The band edge of a layered potential

(a) A particle on the line has H = −d²/dx² + V (ħ²/2m = 1). V is periodic, and each period has layers of widths w = (1/2, 1, 1/2, 1) and heights h = (0, 2, 3, 10). Enclose the bottom E₀ of the spectrum.
(b) As in (a), with h = (0, 2, 3, 16).

Bounds are rounded outwards (lower ones down, upper ones up), the free gap is rounded down, and the rank-one test's sum is rounded up. Percentages come from the rounded numbers as printed.

(a) The bottom belongs to a periodic function, and H ≥ V + W′ − W² for any W. The mean of V is μ = (2 + 3/2 + 10)/3 = 9/2, an upper bound. With W′ = μ − V, W passes the interfaces at 0, 9/4, 19/4, 11/2, 0 plus a constant, so centring it gives E₀ ≥ 9/2 − (11/4)² = −49/16 > −3.063, no better than min V.

On one period −d²/dx² ≥ Δ(1 − |1⟩⟨1|), with Δ ≤ 4π²/(Σw)², the free gap, and |1⟩ the normalized constant. By Cauchy–Schwarz, H ≥ E if E < Δ and Σw/(h + Δ − E) ≤ Σw/Δ. Here 4π²/9 > 13/3 = Δ, and E = 7/3 passes the rank-one test: 1/4 + 1/4 + 1/10 + 1/12 ≤ 0.6834 ≤ 9/13. So E₀ ≥ 7/3 > 2.333.

For an upper bound let g be periodic with mean zero and g″ = V − μ, so that ∫Vg = −∫g′². At depth t in each layer, the first-order correction is
  g = −1/4 + 25t/8 − 9t²/4: ∫g′² = 283/128, ∫g² = 1561/15360
  g = 3/4 + 7t/8 − 5t²/4: ∫g′² = 127/192, ∫g² = 59/96
  g = 3/8 − 13t/8 − 3t²/4: ∫g′² = 259/128, ∫g² = 709/15360
  g = −5/8 − 19t/8 + 11t²/4: ∫g′² = 511/192, ∫g² = 137/160
In all ∫g′² = 1451/192, ∫g² = 12431/7680 and ∫(V − μ)g² = 5081/1920. So 1 + (2/3)g gives E₀ ≤ 9/2 + (−1451/216 + 5081/4320)/(3 + 12431/17280) < 3.011.

So 2.333 ≤ E₀ ≤ 3.011, a gap of 44% of the depth below V's mean (1.54). Numerically (uncertified) E₀ ≈ 2.9607. On the same scale the lower bounds −3.063 and 2.333 miss it by 391% and 41%, and the upper bounds 4.500 and 3.011 by 100% and 3.3%.

(b) The mean of V is μ = (2 + 3/2 + 16)/3 = 13/2, an upper bound. With W′ = μ − V, W passes the interfaces at 0, 13/4, 31/4, 19/2, 0 plus a constant, so centring it gives E₀ ≥ 13/2 − (19/4)² = −257/16 > −16.07, no better than min V.

Here 4π²/9 > 13/3 = Δ, and E = 7/3 passes the rank-one test: 1/4 + 1/4 + 1/10 + 1/18 ≤ 0.656 ≤ 9/13. So E₀ ≥ 7/3 > 2.33.

At depth t in each layer, the first-order correction is
  g = −7/12 + 41t/8 − 13t²/4: ∫g′² = 2521/384, ∫g² = 3389/15360
  g = 7/6 + 15t/8 − 9t²/4: ∫g′² = 117/64, ∫g² = 1349/720
  g = 19/24 − 21t/8 − 7t²/4: ∫g′² = 2401/384, ∫g² = 1969/15360
  g = −23/24 − 35t/8 + 19t²/4: ∫g′² = 1471/192, ∫g² = 3713/1440
In all ∫g′² = 4283/192, ∫g² = 36871/7680 and ∫(V − μ)g² = 16337/1152. So 1 + (2/5)g gives E₀ ≤ 13/2 + (−4283/300 + 16337/7200)/(3 + 36871/48000) < 3.32.

So 2.33 ≤ E₀ ≤ 3.32, a gap of 30% of the depth below V's mean (3.26). Numerically (uncertified) E₀ ≈ 3.241. On the same scale the lower bounds −16.07 and 2.33 miss it by 592% and 28%, and the upper bounds 6.50 and 3.32 by 100% and 2.4%.